The three lowest ¹P° levels of C⁴⁺, with the repulsion screened at κ = 0.5

Two electrons move in continuous space around a fixed nucleus of charge 6. In atomic units,
H = p₁²/2 + p₂²/2 − 6/r₁ − 6/r₂ + exp(−0.5r₁₂)/r₁₂.
The ¹P° sector has L = 1, odd parity and symmetry in the positions of 1 and 2. Its continuum starts at E∞ = −18, the 1s energy of C⁵⁺. Enclose its lowest levels E₁ ≤ E₂ ≤ E₃, relative to the binding energies Bₖ = E∞ − Eₖ, taking the bound on E₄ from a homotopy.

Bounds and the final ranges are rounded outwards (lower ends down, upper ends up), but Ritz values along the path to the nearest. Gaps, shortfalls and margins come from the printed numbers, unless stated otherwise.

The start. Dropping exp(−0.5r₁₂)/r₁₂ leaves the hydrogenic H(0), whose lowest ¹P° levels are at least −22.5000 (1s2p), −20.0000 (1s3p), −19.1250 (1s4p), −18.7200 (1s5p), −18.5000 (1s6p), −18.3674 (1s7p), −18.2813 (1s8p), −18.2223 (1s9p) and −18.1800 (1s10p).

The homotopy. H(t) = H(0) + t × exp(−0.5r₁₂)/r₁₂ increases with t, so a lower bound on a level holds for all later t. Each step picks a t at which level j is still under the known bound ρ on level j + 1, and bounds level j by Temple's inequality, Eⱼ ≥ ⟨H⟩ − σ²/(ρ − ⟨H⟩), for a function of 161 terms with variance σ². It starts from H(0)'s level 7, and rounds each bound down:
t | known | ⟨H(t)⟩ | σ² | new
1 | E₇ ≥ −18.2813 | −18.34415 | 1.36e-5 | E₆ ≥ −18.3444
1 | E₆ ≥ −18.3444 | −18.44652 | 0.001674 | E₅ ≥ −18.463
1 | E₅ ≥ −18.463 | −18.62285 | 0.00504 | E₄ ≥ −18.6544
So the index falls from 7 to 4, and that level's Ritz value at t = 1 is −18.6543.

The lowest Ritz values along the path, in the homotopy's space of 161 terms:
t | E₁ | E₂ | E₃ | E₄ | E₅
0 | −22.5000 | −20.0000 | −19.1250 | −18.7200 | −18.5000
0.25 | −22.2215 | −19.9116 | −19.0893 | −18.7027 | −18.4904
0.5 | −21.9602 | −19.8283 | −19.0553 | −18.6860 | −18.4809
0.75 | −21.7158 | −19.7497 | −19.0228 | −18.6699 | −18.4718
1 | −21.4875 | −19.6758 | −18.9918 | −18.6543 | −18.4628

Temple and Lehmann. Take the bound on E₄ as ρ = −18.6544. No level lies between E₃ and ρ, so (H − E₃)(H + 18.6544) ≥ 0. Any ψ with ⟨H⟩ < −18.6544 and variance σ² then gives E₃ ≥ ⟨H⟩ − σ²/(−18.6544 − ⟨H⟩). Temple's bound uses the third Rayleigh–Ritz function, and Lehmann's the function that maximizes the right-hand side, among
ψ = [w₂P(Ω) + w₁P(Ω − 2)] exp(−6r₁ − 1.2r₂) + w₂P(Ω − 2) exp(−9r₁ − 9r₂) + (1 ↔ 2),
where wⱼ = xⱼ + iyⱼ, and each P(n) is any polynomial of degree n in r₁, r₂, r₁₂ (absent for n < 0). The table gives the Ritz upper bound, that function's variance, the two lower bounds, and the gap from Lehmann to Ritz.
Ω | terms | Ritz | σ² | Temple | Lehmann | gap/B₃ | seconds
1 | 4 | −1.61 | 118 | – | – | – | 0.02
2 | 12 | −18.975 | 0.0497 | −19.14 | −19.09 | 0.12 | 0.06
3 | 28 | −18.991 | 0.0421 | −19.12 | −19.027 | 0.036 | 0.1
4 | 55 | −18.9916 | 0.0179 | −19.045 | −18.9928 | 0.0012 | 0.3
5 | 96 | −18.99180 | 0.00366 | −19.003 | −18.99207 | 2.7e-4 | 0.6
6 | 154 | −18.99183 | 5.53e-4 | −18.9935 | −18.99200 | 1.7e-4 | 2
Up to Ω = 1 the Ritz value exceeds −18.6544, so no lower bound is given. Interval arithmetic certifies −18.99200 ≤ E₃ ≤ −18.99183, and the upper bound gives the scale B₃ ≈ 0.9918.

A certificate of 10 terms:
ψ = (1 − 0.99r₂ + 0.036r₁₂ − 0.014r₁₂² + 0.074r₂³ + 0.0017r₁₂³) w₂ exp(−6r₁ − 1.2r₂) + (−0.024r₂ + 0.025r₁₂) w₁ exp(−6r₁ − 1.2r₂) + (1.2r₁ + 1.4r₁₂) w₂ exp(−9r₁ − 9r₂) + (1 ↔ 2)
has ⟨H⟩ ≈ −18.9414 and σ² ≈ 0.0256. Subtracting 0.0256/0.287 gives E₃ ≥ −19.031, which is 0.039 B₃ short of the upper bound. Refitting without each term in turn, with unrounded coefficients, multiplies the shortfall by 8.0, 9.9, 1.1, 1.1, 17, 1.1, 1.1, 1.1, 1.2, 1.3.

Where the slack in E₃ is. By quadrature, each range of the larger distance holds these shares of the Ritz function's probability and variance:
max(r₁, r₂) | probability at Ω = 5 | σ² at Ω = 2 | σ² at Ω = 5
below 0.08 | < 0.1% | 1.1% | 13.9%
0.08 to 0.6 | 2.5% | 78.6% | 63.6%
0.6 to 4 | 31.1% | 15.8% | 17.6%
4 to 10 | 66.4% | 4.5% | 4.6%
above 10 | < 0.1% | < 0.1% | 0.3%

Level 2. The lower bound on E₃ now serves as ρ = −18.992, with
ψ = [w₂P(Ω) + w₁P(Ω − 2)] exp(−6r₁ − 2.2r₂) + w₂P(Ω − 2) exp(−9r₁ − 9r₂) + (1 ↔ 2).
Ω | terms | Ritz | σ² | Temple | Lehmann | gap/B₂ | seconds
1 | 4 | −19.41 | 1.52 | −23.1 | −21.6 | 1.3 | 0.02
2 | 12 | −19.66 | 0.205 | −19.97 | −19.80 | 0.084 | 0.05
3 | 28 | −19.675 | 0.0298 | −19.719 | −19.695 | 0.012 | 0.1
4 | 55 | −19.6757 | 0.00303 | −19.6802 | −19.6784 | 0.0016 | 0.2
5 | 96 | −19.67576 | 3.97e-4 | −19.67635 | −19.67608 | 1.9e-4 | 0.6
6 | 154 | −19.675770 | 3.71e-5 | −19.675825 | −19.675799 | 1.7e-5 | 2
So −19.675799 ≤ E₂ ≤ −19.675770, and the upper bound gives the scale B₂ ≈ 1.676.

A certificate of 9 terms:
ψ = (1 − 0.59r₂ + 0.26r₁₂ − 0.082r₁r₂ + 0.082r₁r₁₂ − 0.18r₁₂² − 0.19r₂³ − 0.14r₂²r₁₂ + 0.12r₂r₁₂²) w₂ exp(−6r₁ − 2.2r₂) + (1 ↔ 2)
has ⟨H⟩ ≈ −19.6746 and σ² ≈ 0.0297. Subtracting 0.0297/0.6826 gives E₂ ≥ −19.719, which is 0.026 B₂ short of the upper bound. Refitted without each term in turn, the shortfall grows by factors of 12, 3.4, 3.0, 1.2, 1.2, 2.5, 2.3, 1.2, 1.4.

Uncertified moments of three trial functions for E₂, where a cusp is the mean logarithmic slope of ψ at contact:
function | Ritz, Ω = 2 | Lehmann, Ω = 2 | Ritz, Ω = 6
⟨r₁⟩ = ⟨r₂⟩ | 1.253 | 1.229 | 1.330
⟨r₁₂⟩ | 2.269 | 2.222 | 2.423
⟨1/r₁₂⟩ | 0.6202 | 0.6394 | 0.5847
cusp in r₁ (Kato's value: −6) | −6.024 | −6.006 | −6.000

Level 1. The lower bound on E₂, rounded down, now serves as ρ = −19.68, with
ψ = [w₂P(Ω) + w₁P(Ω − 2)] exp(−6r₁ − 4.2r₂) + w₂P(Ω − 2) exp(−9r₁ − 9r₂) + (1 ↔ 2).
Ω | terms | Ritz | σ² | Temple | Lehmann | gap/B₁ | seconds
0 | 1 | −20.014 | 17.9 | −74 | −74 | 15 | 0.02
1 | 4 | −21.273 | 3.25 | −23.4 | −22.15 | 0.25 | 0.02
2 | 12 | −21.465 | 0.793 | −21.91 | −21.517 | 0.015 | 0.07
3 | 28 | −21.4858 | 0.0976 | −21.540 | −21.4898 | 0.0011 | 0.2
4 | 55 | −21.48739 | 0.00732 | −21.4915 | −21.48768 | 8.3e-5 | 0.3
5 | 96 | −21.487471 | 4.62e-4 | −21.48773 | −21.487500 | 8.3e-6 | 0.7
6 | 154 | −21.4874754 | 2.52e-5 | −21.487490 | −21.4874783 | 8.3e-7 | 2
At Ω = 2, by the unrounded values, Lehmann gives up about 0.030 in ⟨H⟩ to cut σ² from 0.793 to 0.142. So −21.4874783 ≤ E₁ ≤ −21.4874754, and the upper bound gives the scale B₁ ≈ 3.487.

A certificate of 8 terms:
ψ = (r₂ + 0.068r₁₂ − 0.27r₁r₂ + 0.22r₁r₁₂ + 0.5r₂³) w₂ exp(−6r₁ − 4.2r₂) + (0.21 − 0.22r₂) w₁ exp(−6r₁ − 4.2r₂) + (0.11) w₂ exp(−9r₁ − 9r₂) + (1 ↔ 2)
has ⟨H⟩ ≈ −21.4689 and σ² ≈ 0.131. Subtracting 0.131/1.7889 gives E₁ ≥ −21.543, which is 0.016 B₁ short of the upper bound. Refitted without each term in turn, the shortfall grows by factors of 21, 1.5, 2.0, 1.7, 4.9, 8.1, 3.1, 1.8.

What mattered for E₁. With the space at Ω = 5 restricted in one way at a time, the unrounded bounds lie this far from the unrounded Ritz value at Ω = 6, in units of B₁:
restriction | terms | Ritz above | Lehmann below
full space | 96 | 1.0e-6 | 6.8e-6
without exp(−9r₁ − 9r₂) | 76 | 5.1e-6 | 3.5e-5
no r₁₂ in P | 41 | 0.0017 | 0.035
even powers of r₁₂ in P | 60 | 2.2e-4 | 0.022
P linear in r₁₂ | 68 | 5.2e-5 | 0.0040
P quadratic in r₁₂ | 84 | 3.0e-6 | 2.7e-4
only the factor w₂ | 76 | 2.3e-6 | 9.1e-6

What the starting level buys:
start at t = 0 | steps in t | E₄ ≥ | margin over E₃'s upper bound, in B₃
E₄ ≥ −18.72 | none | −18.72 | 0.27
E₅ ≥ −18.5 | 1 | −18.6546 | 0.34
E₆ ≥ −18.3674 | 1, 1 | −18.6545 | 0.34
E₇ ≥ −18.2813 | 1, 1, 1 | −18.6544 | 0.34
E₈ ≥ −18.2223 | 1, 1, 1, 1 | −18.6544 | 0.34
E₉ ≥ −18.18 | 1, 1, 1, 1, 1 | −18.6544 | 0.34

What follows. One unit of energy is about 27.211 eV, and the approximate values come from the lower ends. The last 2 columns show how far each lower bound falls short of the best upper one, divided by that level's scale.
k | Bₖ | ≈ Bₖ in eV | H(0) | Lehmann
1 | 3.4874754 to 3.4874783 | 94.9 | 0.29 | 8.3e-7
2 | 1.675770 to 1.675799 | 45.6 | 0.19 | 1.7e-5
3 | 0.99183 to 0.99200 | 27.0 | 0.13 | 1.7e-4
The fourth ¹P° level is bound by at most 0.66.